Ground-state conditions that use the Hamiltonian: 6 electrons in 6 orbitals of propadienone with its C1–C2 bond stretched to 2.05 Å

Propadienone (C₃H₂O, SMILES C=C=C=O, with its heavy atoms numbered from the left), with its C1–C2 bond stretched from 1.31 to 2.05 Å. Bond lengths in Å: C2–C3 1.27; C1–H6 1.08. We keep 6 electrons in 6 localized RHF/6-31G* orbitals, and freeze the other 22. Filled in the mean field: 1 = σ(C1–C2), 2 = σ(C1–H6), 3 = π(C1–C2–C3). Empty: 4 = π*(C1–C2), 5 = σ*(C1–H6), 6 = σ*(C1–C2).

H = Σ h_pq E_pq + ½ Σ (pq|rs)(E_pq E_rs − δ_qr E_ps), where E_pq = a_p†a_q + b_p†b_q, and a and b annihilate up and down electrons. Our bounds are for this finite model, defined by these rounded integrals, with h_pq = h_qp, (pq|rs) = (qp|rs) = (rs|pq) and all others zero. Repulsion integrals under 8 were replaced by their mean field. All energies are in millihartree.
h11 = −2511, h22 = −2749, h33 = −1975, h44 = −2144, h55 = −1788, h66 = −2213, h12 = −110, h15 = −18, h16 = −118, h25 = −240, h26 = −65, h34 = −183, h56 = −50
(11|11) = 527, (11|22) = 354, (11|33) = 373, (11|44) = 407, (11|55) = 344, (11|66) = 532, (22|22) = 716, (22|33) = 272, (22|44) = 410, (22|55) = 646, (22|66) = 386, (33|33) = 373, (33|44) = 355, (33|55) = 262, (33|66) = 388, (44|44) = 445, (44|55) = 388, (44|66) = 441, (55|55) = 643, (55|66) = 374, (66|66) = 573
(12|12) = 17, (13|13) = 29, (14|14) = 20, (15|15) = 16, (16|16) = 163, (23|23) = 12, (24|24) = 34, (25|25) = 153, (26|26) = 23, (34|34) = 127, (36|36) = 19, (45|45) = 20, (46|46) = 30, (56|56) = 19
(11|12) = 27, (11|15) = −10, (11|16) = −8, (11|25) = 68, (11|26) = 29, (22|12) = −9, (22|15) = 32, (22|16) = 115, (22|25) = 19, (22|26) = −11, (22|34) = 126, (33|12) = 11, (33|15) = −8, (33|16) = −43, (33|25) = 42, (33|26) = 13, (33|34) = −49, (44|12) = 12, (44|16) = 44, (44|25) = 87, (44|26) = 10, (44|34) = 54, (44|56) = −9, (55|12) = −12, (55|15) = 29, (55|16) = 110, (55|25) = −20, (55|26) = −11, (55|34) = 115, (66|12) = 23, (66|15) = −12, (66|25) = 85, (66|26) = 25
(12|16) = 9, (12|25) = 20, (12|26) = 18, (12|56) = 11, (13|24) = 11, (13|46) = 27, (14|24) = 10, (14|36) = 18, (15|25) = −16, (15|26) = 9, (15|56) = 15, (16|25) = 40, (16|34) = 111, (16|56) = −11, (23|24) = 20, (23|45) = 13, (24|35) = 12, (24|45) = 23, (24|46) = 12, (25|26) = 11, (25|34) = 36, (25|56) = −11, (26|56) = 15, (34|56) = −10, (35|45) = 11

We want to raise a lower bound on the energy E of the lowest singlet by using that it is an eigenstate, and not just any state. The variational 2-RDM (two-electron reduced density matrix) lower bound, or bootstrap, is a semidefinite program. Its unknowns are the one- and two-body moments (expectation values), and it minimizes ⟨H⟩ under conditions that the true state meets. The moments that it finds, the minimizer, need not be those of any state. They can be taken real, and averaged over spin rotations and the changes of orbitals' signs that leave H unchanged. They obey the sum rules ⟨N⟩ = 6, ⟨E_pq N⟩ = 6⟨E_pq⟩ and ⟨S²⟩ = 0, with ⟨b_p†a_q S₊⟩ = 0 since S₊ = Σ a_p†b_p annihilates a singlet. The usual conditions are ⟨O†O⟩ ≥ 0 for every O that removes two electrons (the P condition), adds two (Q) or moves one (G), and each splits into a singlet and a triplet block by the spin of O. We first tried the removal, attachment and spin-flip conditions below on top of P, Q and G, with thresholds just under the exact ones, but together they closed under 1% of the gap. So, to give them more to do, we start with Q alone. At each step we try further conditions, going on to larger ones, up to a limit, if none gains much. We shortlist them by their results, and from that list keep the cheapest that gains at least nine tenths as much as the best.

For orbital 1, say, α1 = a1†a1, β1 = b1†b1, α1′ = 1 − α1, n1 = E11, m1 = 2 − n1, S1 is its spin, and z1, s1 and d1 project on zero, single and double occupation. A configuration lists the number of electrons in each orbital. The upper bound comes from a trial state, here the lowest singlet eigenvector, at −9094.625. Its main configurations, with their weights rounded down, are 222000 82.3%, 220200 7.3%, 121101 3.3%, 221100 2.8%, 022002 1.8%, 202020 0.59%. Numbers are computed in floating point unless they are called proved. Proved bounds are rounded outwards. Unproved energies and gains can be off by 1 in their last digit, as we round them so that they add up. Working uses the printed numbers, an expectation value given without working uses the unrounded moments, and a 0 may be a small number rounded.

Erdahl's T1 condition is ⟨O†O + OO†⟩ ≥ 0 for any sum O of products of three annihilators. The three-body terms cancel.
If O takes the state into sectors whose energies are all at least E + Δ, then ⟨O†[H, O]⟩ ≥ Δ⟨O†O⟩. With O a combination of single annihilators (removal) or creators (attachment), this is a matrix condition on the two-body moments, as in the extended Koopmans theorem. For spin flips, O is a combination of the a_p†b_q, and we add the same inequality for O†, which cancels the three-body terms.

We need proved thresholds Δ. The trial state proves E ≤ −9094.625, and P, Q, G and all of T1 prove these bounds on the neighbouring sectors, all rounded outwards.
Removing an electron gives a doublet, at least −8708.143. So removal energies are at least −8708.143 − (−9094.625) ≥ 386.
Adding an electron gives a doublet, at least −9038.740. So attachment energies are at least −9038.740 − (−9094.625) ≥ 55.
Flipping a spin gives a triplet, at least −9032.177. So spin-flip energies are at least −9032.177 − (−9094.625) ≥ 62.

Step 1. Q alone gives −11041.880, which leaves a gap of 1947.255. We show a few of the moments, rounded, in units of 10⁻³. We mostly pick ones that differ a lot from the trial state's, or that a test below depends on.
moment | meaning | trial state | minimizer
d4 | π*(C1–C2) doubly occupied | 81 | 1000
d5 | σ*(C1–H6) doubly occupied | 8 | −1937
n4 | electrons in π*(C1–C2) | 228 | 2000
n5 | electrons in σ*(C1–H6) | 19 | −960
n5n6 | electrons in σ*(C1–H6) times electrons in σ*(C1–C2) | 3 | 5449
S5·S6 | spin correlation of σ*(C1–H6) and σ*(C1–C2) | −1 | −1821
E61 | an electron from σ(C1–C2) to σ*(C1–C2) | −103 | 1093
Against the trial state, the minimizer changes the terms of H that move no electrons by −1498.07. Among the others, it saves most on moving an electron from σ(C1–C2) to σ*(C1–C2) (−515.55).

The largest Δ at which each condition holds in the trial state is 406 for removal, 71 for attachment and 67 for spin flips, and in the minimizer 178, 527 and −9. That leaves out the eigenvectors of the right-hand side's matrix with eigenvalues under 0.0001.

At each step we search separately for broken removal, attachment and spin-flip inequalities, and reserve up to two numbered tests for them in this step, and up to one in each later step, even if other kinds of test promise more. To find the other numbered tests, we scan thousands of simple inequalities at the minimizer, and pick a few that it breaks, favouring short ones with a large estimated gain.

(1) This tests the energy of removing an electron from π*(C1–C2), with O = b4. We write out the commutator's largest terms, with the moments as plain numbers, and add the others last.
⟨O†[H, O]⟩ = ⟨−445 d4 − 189 n4n5 + 198.5 m1n4 − 213 n4n6 − 44 E61n4 − 87 E52n4 − 9.5 n4 + …⟩ = −445(0.9999) − 189(−1.9203) + 198.5(1.0471) − 213(−0.9471) − 44(2.1852) − 87(−0.2582) − 9.5(1.9999) + 14.49 ≈ 249.37
⟨O†O⟩ = ⟨½ n4⟩ = 0.9999
With Δ = 386, ⟨O†[H, O]⟩ − Δ⟨O†O⟩ = 249.37 − 386(0.9999) ≈ −136.59, which is impossible. The trial state gives 27.39. Mixing in 136.59/163.98 ≈ 83% of the trial state would repair it, so alone it can close at most that much of the gap.

(2) This tests the energy of flipping a spin in σ*(C1–H6), with O = a5†b5.
⟨[O†, [H, O]]⟩ = ⟨(152/3) S5·S6 − 20 E61n5 − 40 E61E52 + 68 E52m1 − 85 E52n6 − 87 E52n4 + (128/3) S1·S5 + …⟩ = (152/3)(−1.8208) − 20(−3.2699) − 40(−1.5183) + 68(−0.6725) − 85(−0.2997) − 87(−0.2582) + (128/3)(−0.3611) + 3.46 ≈ 24.14
⟨O†O + OO†⟩ = ⟨n5 − 2 d5⟩ = 2.9142
With Δ = 62, ⟨[O†, [H, O]]⟩ − Δ⟨O†O + OO†⟩ = 24.14 − 62(2.9142) ≈ −156.54, which is impossible. The trial state gives 4.34.

(3) X = m2 − 2 n5 − 1 takes integer values, so X² ≥ X.
⟨X⟩ = ⟨m2 − 2 n5 − 1⟩ = 43 − 2(−960) − 1000 = 963
⟨X²⟩ = ⟨1 − m2 + 8 n5 + 2 z2 + 8 d5 − 4 m2n5⟩ = 1000 − 43 + 8(−960) + 2(2) + 8(−1937) − 4(63) = −22467
⟨½X(X − 1)⟩ = ½(−22467) − ½(963) = −11715, which is impossible. The trial state gives 1048.

T2 is like T1, but for products of a creator followed by two annihilators. Three sets in braces give the orbitals for each of O's three factors. Doublet or quartet limits O to that spin. We can ask that a few orbitals have a positive reduced density matrix, with only the electron numbers and spins that the other orbitals can complete. Its higher moments are new unknowns, shared with any other condition on those orbitals.
A condition's cost is its number of Lagrange multipliers: one for an equation or inequality, and r(r + 1)/2 for each spin block with r rows, which makes 2034 for P, Q and G. Its least eigenvalue is that of its matrix at the current minimizer, in the moments' units, with a row for each distinct product of operators. Its gain is the rise in the bound when we add it and solve again. A density matrix has a row for each allowed state. Higher moments are chosen to make the least eigenvalue as large as possible, even where kept conditions share them.
To search for good orbitals for a type of condition, we estimate the gains of many choices, solve with up to three of the most promising, and list the best. Other candidates may just take the orbitals of a numbered test. In all we solve with 16 conditions, and list 12. From a long list like this one we also drop some at random, but never the best of all.
condition | cost | least eigenvalue | gain
(1) alone | 1 | – | 174.973
(2) alone | 1 | – | 178.236
density matrix of {2,5} | 15 | −487 | 1083.242
attachment energies ≥ 55 | 21 | – | 0.000
removal energies ≥ 386 | 21 | – | 253.746
(3) for every choice of orbitals | 30 | – | 991.931
triplet P | 120 | −500 | 1160.998
doublet T2 on {5}†{1,5,6}{2,4,5,6} | 210 | −5766 | 1252.356
singlet P | 231 | −1967 | 1455.864
spin-flip energies ≥ 62 | 666 | – | 540.008
singlet G | 666 | −5933 | 1921.900
triplet G | 666 | −2967 | 1592.228
We keep singlet G, and the gap falls to 25.355.

Step 2.
moment | meaning | trial state | minimizer
z2 | σ(C1–H6) empty | 8 | 27
m2n4 | holes in σ(C1–H6) times electrons in π*(C1–C2) | 8 | 78
n4n5 | electrons in π*(C1–C2) times electrons in σ*(C1–H6) | 7 | 63
S2·S5 | spin correlation of σ(C1–H6) and σ*(C1–H6) | −1 | −8
E52² | a pair from σ(C1–H6) to σ*(C1–H6) | −170 | −308
With K = n4 + n5 + n6 electrons excited, ⟨K(K − 1)⟩/⟨K⟩ would be 1 for double excitations alone. It is 1.07 in the trial state and 1.82 in the minimizer, whose excitations come in larger bunches.

(4) This tests the energy of flipping a spin in π*(C1–C2), σ*(C1–H6) and σ*(C1–C2), with O = a4†b4 + 2 a5†b5 + a6†b6.
⟨[O†, [H, O]]⟩ = ⟨−296 E61E34 − 124 E61E43 − 148 E31E64 + 1632 S2·S5 + (1304/3) S1·S6 + (1016/3) S3·S4 + 124 E41E63 + …⟩ = −296(0.145) − 124(−0.3184) − 148(−0.1337) + 1632(−0.0084) + (1304/3)(−0.0293) + (1016/3)(−0.0343) + 124(−0.0571) + 16.81 ≈ −11.98
⟨O†O + OO†⟩ = ⟨n4 + 4 n5 + n6 − 2 d4 − 8 d5 − 2 d6 + (16/3) S4·S5 + (8/3) S4·S6 + (16/3) S5·S6⟩ = 0.0036
With Δ = 62, ⟨[O†, [H, O]]⟩ − Δ⟨O†O + OO†⟩ = −11.98 − 62(0.0036) ≈ −12.2, which is impossible. The trial state gives 15.37. So alone it can close at most 12.2/27.57 ≈ 44% of the gap.

(5) An odd number of electrons in σ*(C1–H6) leaves a net spin. With Y = n5 − 1 and T = 2 S2 + S5, Y + 2Tz is odd, so its square is at least 1, and averaging over rotations gives 3Y² + 4T² ≥ 3.
⟨Y²⟩ = ⟨1 − n5 + 2 d5⟩ = 1000 − 27 + 2(14) = 1001
⟨T²⟩ = ⟨3 s2 + ¾ s5 + 4 S2·S5⟩ = 3(−13) + ¾(0) + 4(−8) = −71
⟨3Y² + 4T² − 3⟩ = 3(1001) + 4(−71) − 3000 = −281, which is impossible. The trial state gives 39.

The stability condition is ⟨[O†, [H, O]]⟩ ≥ 0 for every combination O of the E_pq, which keeps N and S and so can't lower the energy.
We solve with 16 conditions, and list 12.
condition | cost | least eigenvalue | gain
(4) alone | 1 | – | 0.501
(5) alone | 1 | – | 2.817
density matrix of {2,5} | 15 | −3.1 | 3.819
removal energies ≥ 386 | 21 | – | 0.000
attachment energies ≥ 55 | 21 | – | 0.000
density matrix of {1,2,5} | 105 | −1.9 | 6.744
triplet P | 120 | −7.4 | 3.515
doublet T2 on {1,2,5,6}†{5}{1,2,5} | 210 | −24 | 6.116
singlet P | 231 | −58 | 5.766
spin-flip energies ≥ 62 | 666 | – | 1.202
triplet G | 666 | −39 | 11.440
stability condition | 666 | – | 0.000
The last addition has cut the gain of removal energies ≥ 386 from 253.746 to 0.000. We keep triplet G, and the gap falls to 13.915.

Step 3. The unit is now 10⁻⁴.
moment | meaning | trial state | minimizer
d5 | σ*(C1–H6) doubly occupied | 76 | 106
n4 | electrons in π*(C1–C2) | 2284 | 2525
m2n4 | holes in σ(C1–H6) times electrons in π*(C1–C2) | 84 | 357
m2n5 | holes in σ(C1–H6) times electrons in σ*(C1–H6) | 340 | 512
E61² | a pair from σ(C1–C2) to σ*(C1–C2) | −2922 | −3372
⟨K(K − 1)⟩/⟨K⟩ is 1.32, against 1.07 in the trial state.

(6) This tests the amplitude for moving a pair from σ(C1–C2) to σ(C1–H6) with the T1 operators u = a2b2a5 and v = a1b1a5, writing (u,v) for ⟨u†v + vu†⟩.
(u,u) = ⟨α2β2α5 + α2′β2′α5′⟩ = ⟨½ n5 + z2 − ½ m2n5⟩ = ½(233) + 153 − ½(512) = 13.5
(v,v) = ⟨α1β1α5 + α1′β1′α5′⟩ = ⟨½ n5 + z1 − ½ m1n5⟩ = ½(233) + 344 − ½(117) = 402
(u,v) = ⟨a2†b2†b1a1⟩ = ⟨½ E21²⟩ = ½(274) = 137
For O = 4u − v, (O,O) = 16(13.5) + 402 − 8(137) = −478, which is impossible. The trial state gives 222.

(7) The spin of σ*(C1–H6) can't pair fully with σ(C1–H6) and π*(C1–C2) at once. They have spin j ≤ 1, and its product with a spin ½ is at least −(j + 1)/2. So S5·(S2 + S4) ≥ −s5.
⟨s5 + S2·S5 + S4·S5⟩ = 20 + (−4) + (−44) = −28, which is impossible. The trial state gives 17. So alone it can close at most 28/45 ≈ 62% of the gap.

T2′ extends T2 by letting each of its two squares add its own single annihilators, on any of the same orbitals, to O. Braces limit O to some orbitals.
We solve with 24 conditions, and list 12.
condition | cost | least eigenvalue | gain
(7) alone | 1 | – | 0.177
T1 on {5}{1,2}{1,2} | 11 | −35 | 0.453
attachment energies ≥ 55 | 21 | – | 0.000
removal energies ≥ 386 | 21 | – | 0.000
T1 on {1,2,5} | 37 | −36 | 0.531
(7) for every choice of orbitals | 60 | – | 0.255
triplet P | 120 | −19 | 0.451
T1 on {1,3,4,6} | 220 | −231 | 2.899
singlet P | 231 | −400 | 2.772
T1 on {1,4}{1,2,3,6}{2,3,4,6} | 573 | −261 | 4.099
T2′ on {1,3,4,6}†{3}{1,4,6} | 606 | −158 | 2.160
spin-flip energies ≥ 62 | 666 | – | 0.000
We keep T1 on {1,4}{1,2,3,6}{2,3,4,6}, and the gap falls to 9.816.

Step 4.
moment | meaning | trial state | minimizer
d5 | σ*(C1–H6) doubly occupied | 76 | 105
z2 | σ(C1–H6) empty | 80 | 145
m1m2 | holes in σ(C1–C2) times holes in σ(C1–H6) | 33 | 225
m2n4 | holes in σ(C1–H6) times electrons in π*(C1–C2) | 84 | 348
E61E43 | electrons from σ(C1–C2) to σ*(C1–C2) and from π(C1–C2–C3) to π*(C1–C2) | −2814 | −3169
Against the trial state, the minimizer changes the terms of H that move no electrons by +13.89. Among the others, it saves most on moving two electrons from σ(C1–C2) and π(C1–C2–C3) to π*(C1–C2) and σ*(C1–C2) (−7.07), then a pair from σ(C1–H6) to σ*(C1–H6) (−4.79), then a pair from σ(C1–C2) to σ*(C1–C2) (−3.29).
⟨K(K − 1)⟩/⟨K⟩ is 1.23, against 1.07 in the trial state.

(8) W = S4·S5 − S1·S5 vanishes unless σ*(C1–H6) has an unpaired electron. If only orbital 4 has one too, W ≥ −¾, and if only 1 has, W ≥ −¼. If both have, W is 0 in the quartet and ±½√3 in the doublets. So, rounding down, W ≥ −⅞ s5.
⟨⅞ s5 + S4·S5 − S1·S5⟩ = ⅞(24) + (−39) − 12 = −30, which is impossible. The trial state gives 18.4.

(9) The spin of π*(C1–C2) can couple to σ(C1–H6) only while that holds one electron, and S2·S4 is −¾ in a singlet and ¼ in a triplet. So S2·S4 ≤ ¼ s2.
⟨¼ s2 − S2·S4⟩ = ¼(10) − 20 = −17.5, which is impossible. The trial state gives 10.1. So alone it can close at most 17.5/27.6 ≈ 63% of the gap.

We solve with 22 conditions, and list 12.
condition | cost | least eigenvalue | gain
(9) alone | 1 | – | 0.077
attachment energies ≥ 55 | 21 | – | 0.000
removal energies ≥ 386 | 21 | – | 0.000
(9) for every choice of orbitals | 30 | – | 0.106
(8) for every choice of orbitals | 120 | – | 0.152
triplet P | 120 | −16 | 0.293
singlet P | 231 | −189 | 1.499
T2′ on {1,2,5} | 606 | −36 | 0.836
spin-flip energies ≥ 62 | 666 | – | 0.000
density matrix of {1,2,5,6} | 860 | −4.4 | 4.148
T1 on {1,2,4,5,6} | 875 | −105 | 2.673
T2 on {2,3,4,5}†{2,5}{2,3,4,5} | 1386 | −79 | 2.033
We keep the density matrix of {1,2,5,6}, and the gap falls to 5.668.

Step 5.
moment | meaning | trial state | minimizer
m2m3 | holes in σ(C1–H6) times holes in π(C1–C2–C3) | 72 | 232
m2n4 | holes in σ(C1–H6) times electrons in π*(C1–C2) | 84 | 263
E54² | a pair from π*(C1–C2) to σ*(C1–H6) | 14 | −278
E53E54 | electrons from π(C1–C2–C3) to σ*(C1–H6) and from π*(C1–C2) to σ*(C1–H6) | 1 | −259
E61E43 | electrons from σ(C1–C2) to σ*(C1–C2) and from π(C1–C2–C3) to π*(C1–C2) | −2814 | −3164

(10) This tests the amplitude for moving an electron from π(C1–C2–C3) to π*(C1–C2) with the T1 operators u = a2a5b5, v = a2a3b4, w = a2b3a4 and x = a2a4b4.
(u,u) = ⟨α2α5β5 + α2′α5′β5′⟩ = ⟨½ m2 + d5 − ½ m2n5⟩ = 12
(v,v) = ⟨α2α3β4 + α2′α3′β4′⟩ = ⟨½ n4 + ¼ m2m3 − ¼ m2n4 − ¼ m3n4 + ⅓ S2·S3 − ⅓ S2·S4 − ⅓ S3·S4⟩ = 284
(w,w) = ⟨α2β3α4 + α2′β3′α4′⟩ = ⟨½ n4 + ¼ m2m3 − ¼ m2n4 − ¼ m3n4 − ⅓ S2·S3 + ⅓ S2·S4 − ⅓ S3·S4⟩ = 309
(x,x) = ⟨α2α4β4 + α2′α4′β4′⟩ = ⟨½ m2 + d4 − ½ m2n4⟩ = 838
(u,v) = ⟨a5†b5†b4a3⟩ = ⟨½ E53E54⟩ = −129
(u,w) = ⟨−a5†b5†b3a4⟩ = ⟨−½ E53E54⟩ = 129
(u,x) = ⟨a5†b5†b4a4⟩ = ⟨½ E54²⟩ = −139
(v,w) = ⟨−a3†b4†b3a4⟩ = ⟨⅔ S3·S4⟩ = −256
(v,x) = ⟨−a4†a3α2′ + a4†a3β4⟩ = ⟨½ E43n4 − ⅙ E43m2 − ⅙ E42E23⟩ = −385
(w,x) = ⟨b4†b3α2′ − b4†b3α4⟩ = ⟨−½ E43n4 + ⅓ E43m2 − ⅙ E42E23⟩ = 406
For O = 3u + v − w + x, (O,O) = 9(12) + 284 + 309 + 838 + 6(−129) − 6(129) + 6(−139) − 2(−256) + 2(−385) − 2(406) = −1913, which is impossible. The trial state gives 505. So alone it can close at most 1913/2418 ≈ 79% of the gap.

We solve with 15 conditions, and list 12.
condition | cost | least eigenvalue | gain
(10) alone | 1 | – | 0.345
(10) with any coefficients | 10 | −171 | 0.389
attachment energies ≥ 55 | 21 | – | 0.000
removal energies ≥ 386 | 21 | – | 0.000
triplet P | 120 | 2.2 | 0.000
singlet P | 231 | −203 | 0.627
doublet T2 on {2,4,5}†{3,4,5}{3,4,5} | 378 | −168 | 0.432
spin-flip energies ≥ 62 | 666 | – | 0.000
density matrix of {2,3,4,5} | 860 | −7.3 | 1.609
T1 on {1,2,4,5,6} | 875 | −23 | 0.215
all of T1 | 2695 | −197 | 1.976
T2′ on {1,2,3,4,5}†{2,3,4}{2,3,5} | 3705 | −178 | 1.213
We keep all of T1, and the gap falls to 3.692.

How much does the threshold matter? The least spin-flip energy, from the sectors' lowest eigenvalues, is 65.9. We impose the spin-flip condition with several thresholds, valid or not.
Δ | bound at the start | with our other additions
−138 | −11041.880 | −9098.317
62 | −10501.872 | −9098.317
71 | −10482.556 | −9098.184
96 | −10443.301 | −9086.706
166 | −10198.017 | over 100 above the trial state
From Δ = 96 on, a result lies above the trial state's −9094.625. So a threshold that is only guessed can give a false bound.

Our five additions cost 5460. Leaving out each addition in turn would lose 40.949, 0.531, 0.000, 0.749 and 1.976. So T1 on {1,4}{1,2,3,6}{2,3,4,6} could now be dropped. For comparison, P, Q and G leave 11.115 alone, or 1.228 with all of T2′.

For the conditions that we kept, the Lagrange multipliers write H as a constant plus terms with nonnegative expectation values (a sum-of-squares certificate, too long to print). Rounding them and the trial state, checking in exact arithmetic and rounding the result outwards proves −9098.318 ≤ E ≤ −9094.625.
Evaluating the certificate in the trial state shows where the remaining gap is, rounded so as to add up: 0.612 in Q, 2.062 in singlet G, 0.063 in triplet G, 0.181 in the density matrix of {1,2,5,6} and 0.774 in all of T1. The other condition has under 0.001.